The lowest energy per electron in the attractive Hubbard model on the rectangular lattice

Spin-½ electrons move on an infinite two-dimensional lattice. The bond vectors, in the lattice basis, are of two types:
  α (chains): (1,0), with t = 1
  β (between chains): (0,1), with t = 0.7
Each site has four bonds.

  H = −Σ_bonds t T_ij + Σ_sites U d_i,

with T_ij = Σ_σ (c†_iσ c_jσ + h.c.), n_i = n_i↑ + n_i↓ and d_i = n_i↑ n_i↓. Here U = −6. What is the least x = x_c for which H + xN ≥ 0 at every electron number N? Then −x_c is the infimum of the energy per electron.

Bounds are rounded outwards (lower ones down, upper ones up), and Lanczos's values of Δ up. Percentages come from the printed bounds.

A lower bound on x_c. A pair of energy Δ shows that x_c ≥ −Δ/2. The one-electron band is ε = −2 cos k₁ − 1.4 cos k₂. Apply c†_i↑ c†_i↓, summed over the cells R with phase exp(ik·R) at k = (0, 0), to the empty lattice. Lanczos's recursion from this state has the diagonal elements −6, 0, 0, 0, 0 and squared couplings 11.92, 51601/3725, ≈11.650, ≈11.666. Numbers marked ≈ are rounded from exact fractions, which the later steps use. Two vectors give Δ = −3 − √(9 + 11.92) ≤ −7.5738, and further ones −7.9284, −8.0177 and −8.0427.
A larger basis has every configuration, up to translation, that H reaches in a few steps from a pair within one site. With 145 of them, the lowest Δ is about −8.054 at k = (0, 0), −7.647 at (0, π/2), −7.211 at (0, π), −6.503 at (2π/3, 2π/3), −6.621 at (π, 0), −6.318 at (π, π/2) and −6.000 at (π, π). At k = (0, 0) the proved bounds are:
steps | configurations | x_c is at least
1 | 5 | 3.7869
2 | 13 | 3.9662
3 | 25 | 4.0104
4 | 41 | 4.0222
6 | 85 | 4.0264
9 | 181 | 4.0268
Going on to 313 configurations adds nothing at this precision.
One electron at k = (0, 0) has energy at most −3.4000, so x_c ≥ 3.4, which is no better.

An upper bound. Spread the terms of one cell of H + xN over equivalent places in a cluster operator h, or in several (I, II, …). The whole is then a positive sum of symmetric copies of these, so if the empty state is lowest in each, it is an exact ground state. The table has the least x for which this was proved, with each type of term's total shared equally and with the shares optimized. In equal sharing, each of several clusters counts once for every symmetric copy that it has per cell. Sites are named by position, so 10 is the site at (1,0).
row | sites | bonds | equal weights | optimized | excess over 4.0268 | seconds
(a) | 00 10; 00 01 | 1α; 1β | 5.773 | 5.217 | 30% | <0.1
(b) | 00 01 10 | 1α 1β | 5.244 | 4.841 | 20% | <0.1
(c) | 00 01 10 11 | 2α 2β | 4.689 | 4.689 | 16% | <0.1
(d) | 01 10 11 21 | 2α 1β | 5.421 | 4.634 | 15% | <0.1
(e) | 00 01 10 11 20 | 3α 2β | 4.842 | 4.533 | 13% | 0.1
(f) | 01 10 11 12 21 | 2α 2β | 5.664 | 4.494 | 12% | 0.1
(g) | 00 01 10 11 20 21 | 4α 3β | 4.637 | 4.449 | 10% | 0.2
(h) | 01 02 10 11 12 21 | 3α 3β | 5.091 | 4.426 | 9.9% | 0.5
(i) | 00 01 10 11 20 21 30 | 5α 3β | 4.754 | 4.397 | 9.2% | 2
(j) | 00 01 02 10 11 12 21 | 4α 4β | 4.824 | 4.377 | 8.7% | 1
(k) | 00 01 10 11 20 21 30 31 | 6α 4β | 4.581 | 4.357 | 8.2% | 4
(l) | 01 10 11 12 20 21 22 31 | 5α 4β | 4.968 | 4.313 | 7.1% | 4

Row (a), with sites numbered from 1 as listed, has bonds α 12 in I and β 12 in II. At x = 5.22, take
  h on I = −T_12 − 3.53(d_1 + d_2)/2 + 3.07(n_1 + n_2)/2.
  h on II = −0.7 T_12 − 2.47(d_1 + d_2)/2 + 2.15(n_1 + n_2)/2.
With 1, 2, … electrons the lowest levels are all positive: about 0.54, 0.001, 1.84, 2.61 on I; 0.38, 0.002, 1.29, 1.83 on II. So x_c ≤ 5.22. The table's 5.217 has a separate certificate, not shown, with less rounded coefficients.

Row (b) has bonds α 13, β 12. At x = 4.85, take
  h = −T_13 − 0.7 T_12 − 4.44 d_1 − 0.134 d_2 − 1.426 d_3 + 3.144 n_1 + 0.449 n_2 + 1.257 n_3.
The levels are all positive: about 0.20, 0.006, 0.52, 0.80, 2.91, 3.70. So x_c ≤ 4.85. The table's 4.841 has a separate certificate.

Row (f) has bonds α 13 35, β 23 34. At x = 4.5, take
  h = −(T_13 + T_35)/2 − 0.7(T_23 + T_34)/2 − 1.232(d_1 + d_5)/2 − 0.676(d_2 + d_4)/2 − 4.092 d_3 + 1.074(n_1 + n_5)/2 + 0.632(n_2 + n_4)/2 + 2.794 n_3.
The levels are all positive: about 0.14, 0.003, 0.25, 0.27, 0.56, 0.58, 0.96, 0.94, 2.62, 3.00. So x_c ≤ 4.5. The table's 4.494 has a separate certificate.

Row (g) has bonds α 13 24 35 46, β 12 34 56. At x = 4.45, take
  h = −(T_13 + T_24 + T_35 + T_46)/4 − 0.125(T_12 + T_56)/2 − 0.575 T_34 − 1.419(d_1 + d_2 + d_5 + d_6)/4 − 4.581(d_3 + d_4)/2 + 1.232(n_1 + n_2 + n_5 + n_6)/4 + 3.218(n_3 + n_4)/2.
The levels are all positive: about 0.11, 0.0004, 0.19, 0.18, 0.40, 0.40, 0.63, 0.67, 1.25, 1.34, 2.59, 2.90. So x_c ≤ 4.45. The table's 4.449 has a separate certificate.

Row (l) is best, and equal weights reach only 4.581. Result: 4.0268 ≤ x_c ≤ 4.313. So no larger complex can lie more than 0.2862 per electron below the best of the trial states. The upper bound comes from row (l), by a separate certificate that is not shown.